Where are the electrons of Ac⁵⁷⁺?

Ac⁵⁷⁺ (germanium-like actinium) has 32 electrons and a fixed nucleus, with H = Σᵢ(−½∇ᵢ² − 89/rᵢ) + W (continuum, nonrelativistic, atomic units), where W sums 1/rᵢⱼ over 496 pairs. Let n count the electrons within R of the nucleus. Bound ⟨n⟩ in an exact ground state, of energy E, for R = 0.023, 0.079, 0.26 and 0.4 bohr.

Bounds are rounded outwards (lower ones down, upper ones up). The gap and percentages come from the printed numbers.

The Hartree–Fock determinant [Ar] 3d¹⁰ 4s² 4p² ³P gives E ≤ −21126. So for any number t, a lower bound L on H + tn gives, in the ground state, t⟨n⟩ ≥ L − E ≥ L + 21126. Smearing the 32 electrons to Gaussians of width s lowers their repulsion, and their difference from a screening charge (charges q shaped like exp(−r²/a²)) has a positive Coulomb energy. Dropping that square gives Onsager's inequality W ≥ Σᵢu(rᵢ) − D, with u(r) = maxₛ[Σq erf(r/√(a² + s²))/r − 1/(√(2π)s)] and D = ΣΣqq′/√(π(a² + a′²)). That leaves independent electrons, whose lowest levels we add up. At t = 0, (q, a) = (1.6, 0.016), (5.8, 0.046), (17, 0.12), (7.5, 0.26) gives D ≤ 3477.22 (the unrounded sum of self-energies near 63.8, 292, 961, 86.3 and cross terms near 215, 254, 52.0, 866, 186, 502). At a few radii, with one term for each Gaussian and the smeared electron's self-energy last, adding the terms as rounded:

r | best s | u(r) | screened charge 89 − ru
0.01 | 0.012 | 83 + 136 + 159 + 32 − 33 = 377 | 85.2
0.02 | 0.014 | 65 + 129 + 157 + 32 − 28 = 355 | 81.9
0.05 | 0.023 | 31.6 + 96.4 + 148.7 + 32.0 − 17.3 = 291.4 | 74.4
0.1 | 0.038 | 16.0 + 57.0 + 125.6 + 30.7 − 10.5 = 218.8 | 67.1
0.2 | 0.070 | 8.0 + 29.0 + 81.5 + 26.5 − 5.7 = 139.3 | 61.1
0.5 | 0.21 | 3.20 + 11.59 + 33.88 + 14.48 − 1.90 = 61.25 | 58.4
1 | 0.45 | 1.60 + 5.79 + 16.96 + 7.45 − 0.89 = 30.91 | 58.1

Lower bounds on the filled levels of −½∇² − 89/r + u are 1s² −3599.20, 2s² −725.09, 2p⁶ −707.22, 3s² −265.99, 3p⁶ −257.42, 3d¹⁰ −241.37, 4s² −134.45, 4p² −130.54, so E ≥ −17912.08 − 3477.22 ≥ −21390. That gap, 264 or 1.2% of the upper bound's size, gets divided by t, so t can't be small, while a large t distorts the atom.

The term tn is a barrier of radius R for t > 0, which bounds the count from below, and a well for t < 0, which bounds it from above. The screening is refitted each time. The table has the best t tried from a round series, and, if that gives information, a smaller and a larger one.

R | t | L | count
0.023 | 700 | −20016 | ≥ 1.5
0.023 | 1500 | −18594 | ≥ 1.6
0.023 | 3000 | −16427 | ≥ 1.5
0.023 | −700 | −22896 | ≤ 2.6
0.023 | −1500 | −24810 | ≤ 2.5
0.023 | −3000 | −29205 | ≤ 2.7
0.079 | 150 | −19945 | ≥ 7.8
0.079 | 300 | −18627 | ≥ 8.3
0.079 | 700 | −15960 | ≥ 7.3
0.079 | −150 | −22972 | ≤ 12.4
0.079 | −300 | −24723 | ≤ 12.0
0.079 | −700 | −30428 | ≤ 13.3
0.26 | 50 | −20009 | ≥ 22.3
0.26 | 100 | −18678 | ≥ 24.4
0.26 | 200 | −16527 | ≥ 22.9
0.26 | −150 | −25890 | ≤ 31.8
0.26 | −300 | −30608 | ≤ 31.7
0.26 | −700 | −43313 | ≤ 31.7
0.4 | 70 | −19285 | ≥ 26.3
0.4 | 150 | −17009 | ≥ 27.4
0.4 | 300 | −14374 | ≥ 22.5
0.4 | −1000 | −53283 | ≤ 32.2 (no information)

For the barrier of height 300 and radius 0.079, (q, a) = (1.7, 0.017), (4.4, 0.047), (18.1, 0.13), (7.8, 0.28) gives D ≤ 3113.76 and, per electron, the lower bounds 1s² −3333.29, 2s² −572.50, 2p⁶ −516.28, 3s² −238.58, 3p⁶ −229.38, 3d¹⁰ −225.52, 4s² −125.46, 4p² −121.94, so H + tn ≥ −15512.70 − 3113.76 ≥ −18627. Hence ⟨n⟩ ≥ (−18627 + 21126)/300 ≥ 8.3.

For the well of depth 300 and radius 0.079, (q, a) = (1.6, 0.016), (8, 0.048), (15.2, 0.11), (7, 0.23) gives D ≤ 3988.94 and, per electron, the lower bounds 1s² −3858.76, 2p⁶ −929.61, 2s² −915.67, 3d¹⁰ −284.70, 3s² −282.88, 3p⁶ −273.41, 4s² −139.83, 4d² −137.22, so H + tn ≥ −20733.84 − 3988.94 ≥ −24723. Hence ⟨n⟩ ≤ (−24723 + 21126)/(−300) ≤ 12.0. Keeping the screening of t = 0 would give only 12.2.

Taking the best rows, and that the count lies between 0 and 32:

R | subshells with ⟨r⟩ < R | determinant's count | certified count | enclosed charge 89 − ⟨n⟩
0.023 | 1s | 2.0 | 1.6 to 2.5 | 86.5 to 87.4
0.079 | 1s 2s 2p | 10.0 | 8.3 to 12.0 | 77.0 to 80.7
0.26 | 1s 2s 2p 3s 3p 3d | 27.9 | 24.4 to 31.7 | 57.3 to 64.6
0.4 | 1s 2s 2p 3s 3p 3d 4s 4p | 31.0 | 27.4 to 32.0 | 57.0 to 61.6

The intervals span 45%, 37%, 26% and 15% of the determinant's counts. On average at most 4.6 electrons lie beyond 0.4 bohr.